Temple's bound for H₁₂¹¹⁺ as a staggered pentagonal dumbbell

Nucleus 1 (charge 1) is at (0,0,1.25); nucleus 2 (charge 1) is at (0,0,−1.25); nuclei 3–7 (charge 1) are at height z = 2.5, 2.125 from the z axis, at azimuths 0°, 72°, …, 288°; nuclei 8–12 (charge 1) are at height z = −2.5, 2.125 from the z axis, at azimuths 36°, 108°, …, 324°. They are held fixed. An electron in ℝ³, at distances r₁, …, r₁₂ from them, has H = −½Δ − 1/r₁ − … − 1/r₁₂ in atomic units. We enclose its ground energy E from a trial function's mean ⟨H⟩ and variance σ².

Bounds are rounded outwards (lower ones down, upper ones up), and gaps come from the printed numbers. Each basis's ⟨H⟩ and Eckart's numerator are rounded up, and ρ and Eckart's denominator down.

The point group D₅d makes the sites within {1,2} and {3–12} equivalent. The distances, which the sums use unrounded, are
site | to 1,2 | to 3–12 | others' charge/distance, summed | ⟨H⟩ in its 1s orbital
1 | 2.5 | 2.47 (×5), 4.31 (×5) | 3.59 | −4.03
3 | 2.47, 4.31 | 2.50 (×2), 4.04 (×2), 5.17 (×2), 6.07 (×2), 6.56 | 2.80 | −3.27

The ground state has no node, so the group leaves it unchanged, and all trial functions below are invariant too. If ρ is at most the next level of that symmetry, then ⟨(H−E)(H−ρ)⟩ ≥ 0, so E ≥ ⟨H⟩ − σ²/(ρ − ⟨H⟩) once ⟨H⟩ < ρ. Birman–Schwinger with N Sturmian shells on each of the 12 sites and a bounded tail certifies these floors under the first three such levels:
N | lowest | second | third | time
2 | −10.9 | −10.9 | −8.72 | 40 ms
4 | −5.28 | −5.16 | −4.30 | 40 ms
6 | −4.33 | −3.81 | −3.28 | 60 ms
8 | −4.18 | −3.51 | −3.05 | 0.1 s
12 | −4.16 | −3.44 | −3.00 | 0.5 s
18 | −4.148 | −3.427 | −2.985 | 6.1 s
So take ρ = −3.43.

As a first trial function u, add up
e^(−0.12rᵢ²) + 10e^(−0.6rᵢ²) + 5e^(−4rᵢ²) for i = 1,2;
e^(−0.6rᵢ²) + e^(−4rᵢ²) for i = 3–12.
With T = −½Δ and V = T − H, normalized u has ⟨T⟩ = 0.539, ⟨V⟩ = 4.662, ‖Tu‖² = 1.111, 2⟨Tu,Vu⟩ = 6.688 and ⟨V²⟩ = 22.889. So ⟨H⟩ is in [−4.123, −4.122] and σ² = ‖Hu‖² − ⟨H⟩² ≈ 1.111 − 6.688 + 22.889 − 16.997, from unrounded integrals, is at most 0.315, which gives E ≥ −4.123 − 0.315/0.692 ≥ −4.58.

Now give each site Gaussians with exponents 0.03×2.5ʲ, j = 0–31 for s, 1–10 for p, 1–6 for d and 2–4 for f, and keep their combinations of that symmetry; the interval integrals take 71 s. Temple uses the Ritz vector, and Lehmann's bound is Temple's maximized over the basis, which grows in j or in angular momentum, whichever gives the smaller σ². The split is the percentage of σ² within 0.1 of a site, from 0.1 to 1, and beyond 1 (uncertified).
basis | size | ⟨H⟩ | σ² ≤ | split | Temple | Lehmann | its gap/(−E)
s, j≤3 | 8 | −4.099 | 0.381 | 37/55/8 | −4.67 | −4.59 | 12%
s, j≤6 | 14 | −4.141 | 0.231 | 82/16/2 | −4.47 | −4.41 | 6.5%
s, j≤10 | 22 | −4.1429 | 0.0548 | 79/14/7 | −4.220 | −4.212 | 1.7%
s, j≤15 | 32 | −4.1429 | 0.0163 | 31/46/23 | −4.166 | −4.162 | 0.46%
sp, j≤15 | 62 | −4.14525 | 0.00642 | 69/14/17 | −4.1543 | −4.1536 | 0.20%
sp, j≤20 | 72 | −4.14525 | 0.00261 | 24/34/42 | −4.1489 | −4.1482 | 0.071%
spd, j≤20 | 96 | −4.14551 | 0.000790 | 57/16/27 | −4.1467 | −4.1466 | 0.026%
spd, j≤25 | 106 | −4.145518 | 0.000392 | 14/32/54 | −4.14607 | −4.14598 | 0.011%
spdf, j≤25 | 121 | −4.1455574 | 5.75×10⁻⁵ | 81/9/10 | −4.145638 | −4.145633 | 0.0018%
spdf, j≤31 | 133 | −4.1455574 | 1.54×10⁻⁵ | 27/35/38 | −4.145579 | −4.145575 | 0.00042%
In the last row Temple's bound is 1.54×10⁻⁵/0.716 ≈ 2.2×10⁻⁵ under ⟨H⟩, and beats the Sturmian floor −4.148.

Raising the top exponent from 7.3 to 286 divides σ² by 4.2 and lifts Temple's bound by 0.25, while the unrounded ⟨H⟩ moves by 0.001. A missing cusp costs variance in proportion to (charge × ψ)² at the site. The best ψ has |ψ| = 0.43 at {1,2} and |ψ| = 0.062 at {3–12}, which, counting every site, predicts shares of 91% and 9%; within 0.1 of the sites, the row s, j≤6 has 91% and 9%.

Leaving out some of the 133 functions moves the two unrounded bounds as follows:
left out | ⟨H⟩ rises by | Lehmann falls by
j>10 | 5.5×10⁻⁶ | 0.054
exponents up to 0.075 | 1.5×10⁻⁷ | 1.5×10⁻⁶
p | 0.00025 | 0.0024
d | 9.3×10⁻⁵ | 0.00059
f | 3.9×10⁻⁵ | 0.00035
those on {1,2} | 0.057 | 0.12
those on {3–12} | 0.0060 | 0.0036

The second level's floor from N = 4, −5.16, is under E itself and can't serve as ρ. With ρ = −3.81 from N = 6, Temple's last gap would be 4.6×10⁻⁵ in place of 2.2×10⁻⁵. Ignoring symmetry, ρ couldn't exceed the first excited level, about −3.957 (uncertified), which would widen the gap at least 3.7-fold. Lehmann's method with two levels under ρ = −2.99 gives E ≥ −4.145568. Its floor for the second level of this symmetry, with the second Ritz value, puts that level in [−3.42348, −3.42337], which is [0.72207, 0.72220] above E. By Eckart's inequality, at most (⟨H⟩ − E)/(ρ − E) ≤ 1.1×10⁻⁵/0.715 ≤ 1.6×10⁻⁵ of the last Ritz vector's squared norm lies outside the true state. Altogether −4.145568 ≤ E ≤ −4.1455574.